Casimir bounds for Fe₆ as a triangle with a dangling site on each vertex

All 6 sites are Fe³⁺ (s = 5/2). H = Σ J Sᵢ·Sⱼ over 6 bonds (model values, cm⁻¹):
J = 40 on 1–4, 2–5, 3–6
J = 30 on 1–2, 1–3, 2–3
Bound E₀, the lowest of its 46,656 energies, by splitting H into solvable pieces.

Bounds are rounded outwards (lower ones down, upper ones up). Gaps, the slack and its shares come from the printed numbers.

If H is a sum of pieces, E₀ is at least the sum of their lowest eigenvalues. S(A) sums the spins on the sites A, so S(A)² = Σ s(s+1) + 2Σ Sᵢ·Sⱼ. Two such spins of sizes a and b, coupled to c (written a ⊗ b → c), have S(A)·S(B) = [c(c+1) − a(a+1) − b(b+1)]/2. Images are under the 6 symmetries generated by (2 3)(5 6) and (1 2)(4 5).

Minimizing each bond, E₀ ≥ −3×30×(5/2)×(5/2 + 1) − 3×40×(5/2)×(5/2 + 1) = −1837.5. That would need S₁·S(2,3,4) = −3×8.75 = −26.25, below its minimum −21.25.

A star is a site with some of its neighbours. A linear program shares the couplings among stars:
  15 S₁·S(2,4) ≥ −15×(5/2)×(5 + 1) = −225; likewise S₁·S(3,4), S₂·S(1,5), S₂·S(3,5), S₃·S(1,6) and S₃·S(2,6)
  10 S₁·S₄ ≥ −10×(5/2)×(5/2 + 1) = −87.5; likewise S₂·S₅ and S₃·S₆
Pairs in several pieces get their full J: 2×15 = 30 on 1–2; 2×15 + 10 = 40 on 1–4 (and pairs equivalent by symmetry). So E₀ ≥ −6×225 − 3×87.5 = −1612.5. No weights do better: ⟨Sᵢ·Sⱼ⟩ = −6.25 on 1–2, 1–3, 2–3; −8.75 on 1–4, 2–5, 3–6 obeys all such inequalities at this energy. But it makes S(1,2,3)² = 26.25 + 2×(−3×6.25) = −11.25, below its minimum 0.75.

Adding triangles:
  15 S(1,2,3)² ≥ 15×(1/2)×(3/2) = 11.25
  40 S₁·S₄ ≥ −40×(5/2)×(5/2 + 1) = −350; likewise S₂·S₅ and S₃·S₆
Subtract the squares' s(s+1) terms, 45×8.75 = 393.75. So E₀ ≥ 11.25 − 3×350 − 393.75 = −1432.5.

S(A)², S(B)² and S(A)·S(B) commute, so mixed pieces are solvable too, bonded or not:
  10.6 S₁·S(2,3,4) + 2.4 S(2,3,4)² is least at 5/2 ⊗ 11/2 → 3: 10.6×(−16.25) + 2.4×35.75 = −86.45 [3 images]
  −4.8 S₄·S(2,3) + 2 S(2,3)² is least at 5/2 ⊗ 3 → 11/2: −4.8×7.5 + 2×12 = −12 [3 images]
  29.4 S₁·S₄ ≥ −29.4×(5/2)×(5/2 + 1) = −257.25; likewise S₂·S₅ and S₃·S₆
Pairs in several pieces get their full J: 2×10.6 + 4.8 + 4 = 30 on 1–2; 29.4 + 10.6 = 40 on 1–4; 4.8 − 4.8 = 0 on 1–5 (and pairs equivalent by symmetry). Subtract the squares' s(s+1) terms, 33.6×8.75 = 294. So E₀ ≥ −3×86.45 − 3×12 − 3×257.25 − 294 = −1361.1.

Any state's mean energy bounds E₀ from above. A collinear state with 2, 3, 4 down frustrates 2–3 and gives −3×250 − 2×187.5 + 187.5 = −937.5. In a coupled state Sᵢ acts as gᵢS(A) (projection theorem), with g = 1 at first. Joining A to B adds the energy K times the product S(A)·S(B), where K = Σ J gᵢgⱼ over the bonds between them:
  Align S(1,5) to 5: g = 1/2.
  S(1,5) with S₄, 5 ⊗ 5/2 → 5/2: product (8.75 − 30 − 8.75)/2 = −15, K = 40×(1/2) = 20, energy −300; g scales by (30 − 15)/8.75 = 12/7 and −5/7.
  S(1,4,5) with S₂, 5/2 ⊗ 5/2 → 1: product (2 − 8.75 − 8.75)/2 = −7.75, K = 30×(6/7) + 40×(6/7) = 60, energy −465; g scales by 1/2 and 1/2.
  S(1,2,4,5) with S₆, 1 ⊗ 5/2 → 7/2: product (15.75 − 2 − 8.75)/2 = 2.5, K = 0, energy 0; g scales by (2 + 2.5)/15.75 = 2/7 and 5/7.
  S(1,2,4,5,6) with S₃, 7/2 ⊗ 5/2 → 1: product (2 − 15.75 − 8.75)/2 = −11.25, K = 30×(6/49) + 30×(1/7) + 40×(5/7) = 1790/49, energy −40275/98.
So E₀ ≤ −300 − 465 − 40275/98 < −1175.9, with S = 1.

method | certified E₀ | relative gap to −1275.5
6 bonds | ≥ −1837.5 | 44%
+ 12 stars | ≥ −1612.5 | 26%
+ 1 triangle | ≥ −1432.5 | 12%
9 pieces as above | ≥ −1361.1 | 6.7%
SDP, ⟨O†O⟩ ≥ 0 for O linear in the spins (4 moments, <0.1 s) | ≥ −1443.8 | 13%
SDP, O quadratic (30 moments, <0.1 s) | ≥ −1294.1 | 1.5%
collinear | ≤ −937.5 | 26%
coupled | ≤ −1175.9 | 7.8%
diagonalization (blocks ≤ 609, 0.4 s) | −1275.6 to −1275.5 | 0

Uncertified ⟨Sᵢ·Sⱼ⟩, averaged over images, in the ground state (coupled state in brackets): −3.23 (−3.21) on 1–2, −8.20 (−7.39) on 1–4. The last split's slack, −1275.5 + 1361.1 = 85.6, divides among its pieces by how far their means in that state (from unrounded correlations) exceed their minima:
piece | mean | minimum | share with images
29.4 S₁·S₄ | −241.2 | −257.25 | 56%
10.6 S₁·S(2,3,4) + 2.4 S(2,3,4)² | −79.6 | −86.45 | 24%
−4.8 S₄·S(2,3) + 2 S(2,3)² | −6.4 | −12 | 20%

Diagonalization finds S = 0 for the ground state, not the coupled state's 1. It puts other total spins, led by 1, above −1251.1, so at least 24.4 cm⁻¹ higher.